Which solvable potential comes closest to a Song–Lin-type potential for bottom–charm mesons?

In the continuum in three dimensions, H = −0.4∇² + V(r), in GeV and GeV⁻¹, for a reduced mass of 1.25, with V(r) = −0.9/√r + 0.5√r. With n radial nodes, bound the levels (n = 1, ℓ = 0), (n = 0, ℓ = 2), (n = 1, ℓ = 1) and (n = 2, ℓ = 0) by pointwise comparison with solvable potentials. Errors, in brackets, are relative to the kinetic energy.

Bounds are rounded outwards (lower ones down, upper ones up). Errors and the gap come from the printed numbers.

Let U be V plus the centrifugal term. If U − W ≥ c everywhere, min–max puts each level above c plus W's level, and U − W ≤ c puts it below. Each c is proved in interval arithmetic, for rounded parameters. Only some of the forms tried are listed. On each side the last is the best, leaving aside any that barely improves on a simpler one. Errors are measured from the middle of the node count's interval.

For n = 1, ℓ = 0, U = −0.9/√r + 0.5√r, and a validated node count gives 0.6781 < E < 0.6782, with a kinetic energy near 0.363.
- The Coulomb form, W = 0.4[s(s − 1)/r² − b/r], has the level 0.4[−b²/(2n + 2s)²]. With s = 1 and b = 3.66: W = −1.464/r and U − W ≥ 0.8002, tightest at r ≈ 2.2. Adding 0.4[−(3.66/4)²] ≈ −0.3349 gives E ≥ 0.465 (59%).
- The Pöschl–Teller form, W = 0.4[α²s(s − 1)/sinh²(αr) − α²b(b + 1) sech²(αr)], has the level 0.4[−α²(b − s − 2n)²] if b > s + 2n. With α = 0.41, s = 0.77 and b = 4.19: W = −0.011908204/sinh²(0.41r) − 1.462207764 sech²(0.41r) and U − W ≥ 0.7522, tightest at r ≈ 0.43 and 3.7. Adding 0.4[−(0.41·1.42)²] ≈ −0.1356 gives E ≥ 0.616 (17%).
- From below, the search found no gain from moving s away from 1 in the Coulomb form.
- The oscillator form, W = 0.4[s(s − 1)/r² + b²r²], has the level 0.4[b(4n + 2s + 1)]. With s = 1 and b = 0.255: W = 0.02601r² and U − W ≤ 0.1379, tightest at r ≈ 3.7. Adding 0.4[0.255·7] ≈ 0.7140 gives E ≤ 0.852 (48%).
- The trigonometric Rosen–Morse form, W = 0.4[s(s − 1)α²/sin²(αr) − bα cot(αr)], has the level 0.4[−b²/(2n + 2s)² + α²(n + s)²] inside a wall at π/α. With α = 0.38, s = 1.43 and b = 3.06: W = 0.035516624/sin²(0.38r) − 0.46512 cot(0.38r) and U − W ≤ 0.5384, tightest at r ≈ 0.65 and 4.1. Adding 0.4[0.9234² − (3.06/4.86)²] ≈ 0.1825 gives E ≤ 0.721 (12%).
- From above, the search found no gain from moving s away from 1 in the oscillator form.
The gap is 29%. This is how far the two best curves lie from U:
r | 0.44 | 1.3 | 3.5 | 4.6 | 6
probability inside r | 2% | 15% | 51% | 84% | 98%
Pöschl–Teller, below | 0.0003 | 0.181 | 0.002 | 0.030 | 0.148
trigonometric Rosen–Morse, above | 0.090 | 0.052 | 0.007 | 0.006 | 0.142

For n = 0, ℓ = 2, U = −0.9/√r + 0.5√r + 2.4/r², and a validated node count gives 0.79622 < E < 0.79623, with a kinetic energy near 0.357.
- Coulomb, with s = 3 and b = 5.59: W = 2.4/r² − 2.236/r and U − W ≥ 1.09, tightest at r ≈ 3.2. Adding 0.4[−(5.59/6)²] ≈ −0.3472 gives E ≥ 0.742 (15%).
- Pöschl–Teller, with α = 0.21, s = 2.54 and b = 7.15: W = 0.069000624/sinh²(0.21r) − 1.0279269 sech²(0.21r) and U − W ≥ 1.16573, tightest at r ≈ 2.3 and 4.5. Adding 0.4[−(0.21·4.61)²] ≈ −0.37489 gives E ≥ 0.7908 (1.5%).
- Oscillator, with s = 3 and b = 0.257: W = 2.4/r² + 0.0264196r² and U − W ≤ 0.1323, tightest at r ≈ 3.7. Adding 0.4[0.257·7] ≈ 0.7196 gives E ≤ 0.852 (16%).
- Trigonometric Rosen–Morse, with α = 0.24, s = 3.63 and b = 6.25: W = 0.219960576/sin²(0.24r) − 0.6 cot(0.24r) and U − W ≤ 0.79291, tightest at r ≈ 2.3 and 4.5. Adding 0.4[0.8712² − (6.25/7.26)²] ≈ 0.00715 gives E ≤ 0.8001 (1.1%).

For n = 1, ℓ = 1, U = −0.9/√r + 0.5√r + 0.8/r², and a validated node count gives 0.9024 < E < 0.9025, with a kinetic energy near 0.373.
- Coulomb, with s = 2 and b = 5.63: W = 0.8/r² − 2.252/r and U − W ≥ 1.095, tightest at r ≈ 3.2. Adding 0.4[−(5.63/6)²] ≈ −0.3522 gives E ≥ 0.742 (43%).
- Pöschl–Teller, with α = 0.23, s = 1.6 and b = 7.06: W = 0.0203136/sinh²(0.23r) − 1.204080176 sech²(0.23r) and U − W ≥ 1.1358, tightest at r ≈ 1.3 and 5.2. Adding 0.4[−(0.23·3.46)²] ≈ −0.2533 gives E ≥ 0.882 (5.5%).
- Oscillator, with s = 2 and b = 0.207: W = 0.8/r² + 0.0171396r² and U − W ≤ 0.2903, tightest at r ≈ 4.7. Adding 0.4[0.207·9] ≈ 0.7452 gives E ≤ 1.036 (36%).
- Trigonometric Rosen–Morse, with α = 0.26, s = 2.58 and b = 5.16: W = 0.110225856/sin²(0.26r) − 0.53664 cot(0.26r) and U − W ≤ 0.7791, tightest at r ≈ 1.3 and 5.4. Adding 0.4[0.9308² − (5.16/7.16)²] ≈ 0.1388 gives E ≤ 0.918 (4.2%).

For n = 2, ℓ = 0, U = −0.9/√r + 0.5√r, and a validated node count gives 1.0067 < E < 1.0068, with a kinetic energy near 0.388.
- Coulomb, with s = 1 and b = 5.58: W = −2.232/r and U − W ≥ 1.0888, tightest at r ≈ 3.2. Adding 0.4[−(5.58/6)²] ≈ −0.3460 gives E ≥ 0.742 (68%).
- Pöschl–Teller, with α = 0.29, s = 0.74 and b = 6.64: W = −0.006472336/sinh²(0.29r) − 1.706543744 sech²(0.29r) and U − W ≥ 1.0492, tightest at r ≈ 0.44 and 5.5. Adding 0.4[−(0.29·1.9)²] ≈ −0.1214 gives E ≥ 0.927 (21%).
- Oscillator, with s = 1 and b = 0.176: W = 0.0123904r² and U − W ≤ 0.4144, tightest at r ≈ 5.6. Adding 0.4[0.176·11] ≈ 0.7744 gives E ≤ 1.189 (47%).
- Trigonometric Rosen–Morse, with α = 0.28, s = 1.62 and b = 4.01: W = 0.031497984/sin²(0.28r) − 0.44912 cot(0.28r) and U − W ≤ 0.7765, tightest at r ≈ 0.75 and 6.1. Adding 0.4[1.0136² − (4.01/7.24)²] ≈ 0.2882 gives E ≤ 1.065 (15%).

By these comparisons, the step from (n = 1, ℓ = 0) up to (n = 0, ℓ = 2) is between 0.06 and 0.19, which proves their order.